Two proposed lower bounds for masses 3, 1 and ∞ and charges −1, −1/2 and 12

In the 3D continuum (ħ = 1), three particles with masses 3, 1 and ∞ and charges −1, −1/2 and 12 have
H = p₁²/6 + p₂²/2 + 1/(2r₁₂) − 12/r₁₃ − 6/r₂₃.
E is the bottom of the spectrum, with particle 3 fixed.
Test these claims.
(a) Particle 1 has at least −216, and screens particle 2's attraction from 6 to 11/2, so E ≥ −216 − 1·(11/2)²/2.
(b) The exact ground state has ⟨1/r₁₂⟩ ≥ 1/(⟨r₁₃⟩ + ⟨r₂₃⟩), and 1s orbitals have ⟨r⟩ = 1/24 and 1/4, so E ≥ −234 + (1/2)/(1/24 + 1/4).

Final and intermediate bounds are rounded outwards (lower ones down, upper ones up) unless marked otherwise, with their coefficients rounded in the safe direction. The gap comes from the printed bounds.

1. A trial state. Any state's mean energy bounds E from above. Put r₁₂ = x + y, r₁₃ = x + z, r₂₃ = y + z, with volume r₁₂r₁₃r₂₃ dx dy dz. For the weight exp(−αx − βy − γz), let Π = αβγ. In units of 1/Π³, the overlap (the integral of 1) is 2(α + β + γ)(αβ + αγ + βγ) − 4Π, and the integral of 1/r₁₂ is 2α²β² + (α + β + γ)Π. By parts, ψ = e^(−F) has ⟨p²⟩ = ⟨∇²F⟩/2. Take ψ = exp(−13r₁₃/2 − r₂₃).
ψ² has (α, β, γ) = (13, 2, 15), Π = 390 and overlap 2·30·251 − 4·390 = 13500. 1/r₁₂ gives 2·26² + 11700 = 13052, 1/r₁₃ gives 2·195² + 11700 = 87750 and 1/r₂₃ gives 2·30² + 11700 = 13500.
Then p₁² gives (13/2)·87750 = 570375 and p₂² gives 13500. The kinetic energy is (1/6)·570375 + (1/2)·13500 = 203625/2 and the net attraction is −(1/2)·13052 + 12·87750 + 6·13500 = 1127474.
Multiplying the exponents by λ gives ⟨H⟩ ≤ 7.541667λ² − 83.51659λ. At λ ≈ 5.537, E ≤ −83.51659²/(4·7.541667) ≤ −231.216.

2. A bound that holds. Without 1/(2r₁₂) the ground state is exp(−36r₁₃ − 6r₂₃), at −216 − 18 = −234, and the next level is 27/2 higher. The bare ground state has ⟨r₁₂⟩ = 3/72 + 3/12 − (3·36² + 7·36·6 + 3·6²)/(2·42³) ≤ 0.2545, so by Cauchy–Schwarz 1/(2r₁₂) is at least (1/2)/0.2545 times its projector. That lifts this one state and leaves the next level where it is.
E ≥ −234 + min((1/2)/0.2545, 27/2) ≥ −232.036.

3. The claims.
(a) comes to −231.125, and is false: the trial state lies at least 0.091 below it. By Newton's theorem 1/(2r₂₃) is the most that a spherical cloud can repel, so this is an upper bound.
(b) comes to −232.285 (rounded up). That's true, as E ≥ −232.036, but the argument fails. Those radii belong to the bare orbitals, and nothing here bounds the exact state's.

Result: −232.036 ≤ E ≤ −231.216. The gap is 0.35% of the trial state's total binding, 231.216.